⁸⁵Br in the f5/2–p3/2–p1/2–g9/2 shell model with a Gaussian force, spin 1/2

⁸⁵Br is modelled as seven protons outside an inert ⁷⁸Ni core, in the finite basis of the orbits 0f5/2, 1p3/2, 1p1/2 and 0g9/2 at ε = 0, 1.1, 2.5 and 4 MeV. They interact only through the force v exp(−r₁₂²/(0.8 b)²), for oscillator orbitals of length b, with v = −40 MeV in spin singlets and 0 MeV in triplets. Bound E, the lowest of the 480 levels with spin I = 1/2 and either parity.

Bounds are rounded outwards (lower ones down, upper ones up). Gaps come from the printed numbers, and each set of other percentages is rounded to sum to 100%, counting any unlisted rest.

Some diagonal elements of the interaction V, in MeV:
f5/2–f5/2, J = 0, 2, 4: −1.43, −0.47, −0.20
f5/2–p3/2, J = 1…4: 0, −0.16, −0.06, −0.63
f5/2–p1/2, J = 2, 3: −0.57, −0.05
p3/2–p3/2, J = 0, 2: −1.57, −0.46
p3/2–p1/2, J = 1, 2: 0, −0.92
p1/2–p1/2, J = 0: −0.78
Between J = 0 pairs in f5/2, p3/2, p1/2, g9/2, V ≈ [−1.43, −0.59, −0.42, −1.39; −0.59, −1.57, −1.11, −0.74; −0.42, −1.11, −0.78, −0.52; −1.39, −0.74, −0.52, −1.63].

Average over all determinants of (f5/2)⁶ (p3/2)¹. Pair counts times means of the unrounded V are 15·(−0.375) for f5/2–f5/2 and 6·(−0.288) for f5/2–p3/2. With Σε = 1.1, this centroid, taken without regard to spin, is −6.25.

H is the sum over 21 pairs of V + (ε₁ + ε₂)/6, whose lowest eigenvalues are at least −3.251 (J = 0⁺), −1.391 (J = 2⁺), −1.021 (J = 0⁺) and −0.632 (J = 4⁺). So E ≥ 21·(−3.251) ≥ −68.28. By Sasaki's bound one pair state holds at most (7 − 1)/2 = 3 pairs, so filling the multiplets gives E ≥ 3·(−3.251) + 15·(−1.391) + 3·(−1.021) ≥ −33.69.

Minimizing ⟨H⟩ over two-body density matrices that obey necessary conditions gives a lower bound. Coupled to good angular momentum, the matrix has 65 entries, with ⟨I²⟩ = 3/4. D, Q and G require ⟨O†O⟩ ≥ 0 for O = aa, a†a† and a†a, and T1 and T2 require ⟨O†O + OO†⟩ ≥ 0 for a†a†a† and a†a†a, in blocks labelled by the rank and parity of O. Where a row's optimum clearly violates a block not yet imposed, one is named.
conditions | blocks, largest size | E ≥ | gap | violated eigenvalue | time
D | 13, 6 | −49.31 | 1126% | G(1⁺): −2.7 | 20 ms
DQ | 26, 6 | −49.26 | 1124% | G(1⁺): −2.5 | 30 ms
DG | 29, 9 | −8.71 | 66% | Q(0⁺): −0.23 | 50 ms
DQG | 42, 9 | −8.69 | 65% | T2(7/2⁻): −0.055 | 60 ms
+T1 | 63, 16 | −8.69 | 65% | T2(7/2⁻): −0.035 | 0.1 s
+T2 | 88, 50 | −8.53 | 61% | – | 0.8 s
From above, diagonalization in the better parity sector (6,700 states, 2 s) gives −6.20. So −8.53 ≤ E ≤ −6.20 MeV, with the lower bound from the +T2 row, whose own certificate isn't printed. Gaps to that upper bound are shares of 3.83 MeV, the depth of V's lowest eigenvalue.

In the trial state, the DQG certificate's squares make up its gap of 2.49 MeV (G 96%, D 3%, Q 1%). Of its 16 G blocks, these matter most. Listed, from unrounded values, are the lowest eigenvalue at the DQ optimum, the MeV lost if the block is dropped, its squares' value in the trial state, and the main transitions in its leading square.
block | eigenvalue | loss | value | transitions
(1⁺) | −2.50 | 5.7 | 0.87 | 27% g9/2→g9/2, 19% f5/2→f5/2, 16% p3/2→p3/2
(3⁺) | −2.50 | 0.37 | 0.24 | 84% g9/2→g9/2, 9% f5/2→f5/2, 4% p3/2→p3/2
(2⁻) | −1.00 | 0.36 | 0.03 | 97% g9/2→f5/2
(3⁻) | −0.67 | 0.079 | 0.02 | 50% g9/2→f5/2, 45% g9/2→p3/2
(4⁻) | −0.63 | 0.045 | 0.21 | 36% g9/2→p1/2, 33% g9/2→f5/2, 21% g9/2→p3/2
(2⁺) | −2.50 | 0.025 | 0.93 | 33% p1/2→f5/2, 30% p1/2→p3/2, 21% p3/2→f5/2
(5⁻) | −0.63 | 0.011 | 0.05 | 61% g9/2→f5/2, 22% g9/2→p1/2, 9% g9/2→p3/2

The orbits' occupations (uncertified), and the number of pairs in the fullest J = 0 state:
optimum | f5/2 | p3/2 | p1/2 | g9/2 | pairs
DQ | 2.51 | 2.00 | 1.00 | 1.49 | 14.99
DQG | 4.72 | 1.79 | 0.23 | 0.26 | 1.82
+T1 | 4.77 | 1.74 | 0.23 | 0.26 | 1.80
+T2 | 4.87 | 1.68 | 0.22 | 0.24 | 1.76
diagonalization | 4.65 | 1.27 | 0.91 | 0.17 | 1.47

With ⟨H⟩ ≤ −6.2 added, the last rung proves that the lowest state has, on average, 2.22 to 5.91 nucleons in f5/2, 0.09 to 3.92 in p3/2, 0.00 to 1.67 in p1/2 and 0.00 to 1.59 in g9/2. So f5/2 holds at least 0.09 fewer than the 6 of simple filling.